The curvature of the energy in N for atoms coupled to cavities on a bow tie

The bonds ⟨ij⟩ are 1–2, 1–3, 2–3, 3–4, 3–5, 4–5. N bosonic excitations hop by −Σ t(bᵢ†bⱼ + bⱼ†bᵢ). On sites 1, 2, 4 and 5 a two-level atom holds at most one, at energy δ, and elsewhere a cavity holds any number, at energy 0. With E(N) the lowest eigenvalue, is G = E(N + 1) + E(N − 1) − 2E(N) positive?
  N = 2; t = 1; δ = 1

Bounds are rounded outwards (lower ones down, upper ones up). Percentages come from the rounded numbers as printed.

Take N = 1. Use the symmetric wavefunction ψ of the N positions, labelled by the sites' occupations. A hop from a site with n bosons then carries a factor n. No off-diagonal element is positive, so by Perron–Frobenius some ground state is nonnegative and has every symmetry. Up to the site permutations (1 4 2 5) and (1 2), the amplitudes (with their weights) are ψ₁ on 10000 (4), ψ₂ on 00100 (1). The weight w counts the configurations that share an amplitude, times N!/Π nᵢ!. H is symmetric for the squared norm Σ wψ², and ⟨H⟩ = Σ wψ(Hψ)/Σ wψ². On the amplitudes, H acts as
  (Hψ)₁ = −ψ₂
  (Hψ)₂ = −4ψ₁
For any positive ψ, the lowest level is a weighted average of the entry-by-entry ratios Hψ/ψ, as the overlap of ψ with that nonnegative ground state shows. So the least ratio is a lower bound (Barta), while ⟨H⟩ is an upper bound. ψ = (1, 2) gives Hψ = (−2, −4), and the ratios are all equal, so E(1) = −2.

Take N = 2. The amplitudes (with their weights) are ψ₁ on 11000 (4), ψ₂ on 10100 (8), ψ₃ on 10010 (8), ψ₄ on 00200 (1). Now
  (Hψ)₁ = 2ψ₁ − 2ψ₂
  (Hψ)₂ = −ψ₁ − 2ψ₃ − ψ₄
  (Hψ)₃ = −2ψ₂
  (Hψ)₄ = −8ψ₂
ψ = (4, 11, 6, 24) gives Hψ = (−14, −40, −22, −88), with ratios of about −3.5, −3.64, −3.67, −3.67. The least gives E(2) ≥ −11/3 ≥ −3.6667, and ⟨H⟩ = (−224 − 3520 − 1056 − 2112)/(64 + 968 + 288 + 576) = −288/79 ≤ −3.6455.

Take N = 3. The amplitudes (with their weights) are ψ₁ on 11100 (12), ψ₂ on 11010 (24), ψ₃ on 10200 (12), ψ₄ on 10110 (24), ψ₅ on 00300 (1). Now
  (Hψ)₁ = 2ψ₁ − 2ψ₂ − 2ψ₃
  (Hψ)₂ = −ψ₁ + 2ψ₂ − 2ψ₄
  (Hψ)₃ = −2ψ₁ − 4ψ₄ − ψ₅
  (Hψ)₄ = −2ψ₂ − 2ψ₃
  (Hψ)₅ = −12ψ₃
ψ = (5, 3, 14, 7, 33) gives Hψ = (−24, −13, −71, −34, −168), with ratios of about −4.8, −4.33, −5.07, −4.86, −5.09. The least gives E(3) ≥ −56/11 ≥ −5.0910, and ⟨H⟩ = (−1440 − 936 − 11928 − 5712 − 5544)/(300 + 216 + 2352 + 1176 + 1089) = −8520/1711 ≤ −4.9795.

Hence G ≥ −5.091 − 2 − 2·(−3.6455) = 0.2 and G ≤ −4.9795 − 2 − 2·(−3.6667) = 0.3539, a range of 50% of the uncertified numerical value 0.306. So G > 0, and at any chemical potential μ strictly between −1.6455 and −1.4455, E − μN is lower at N = 2 than at 1 or 3.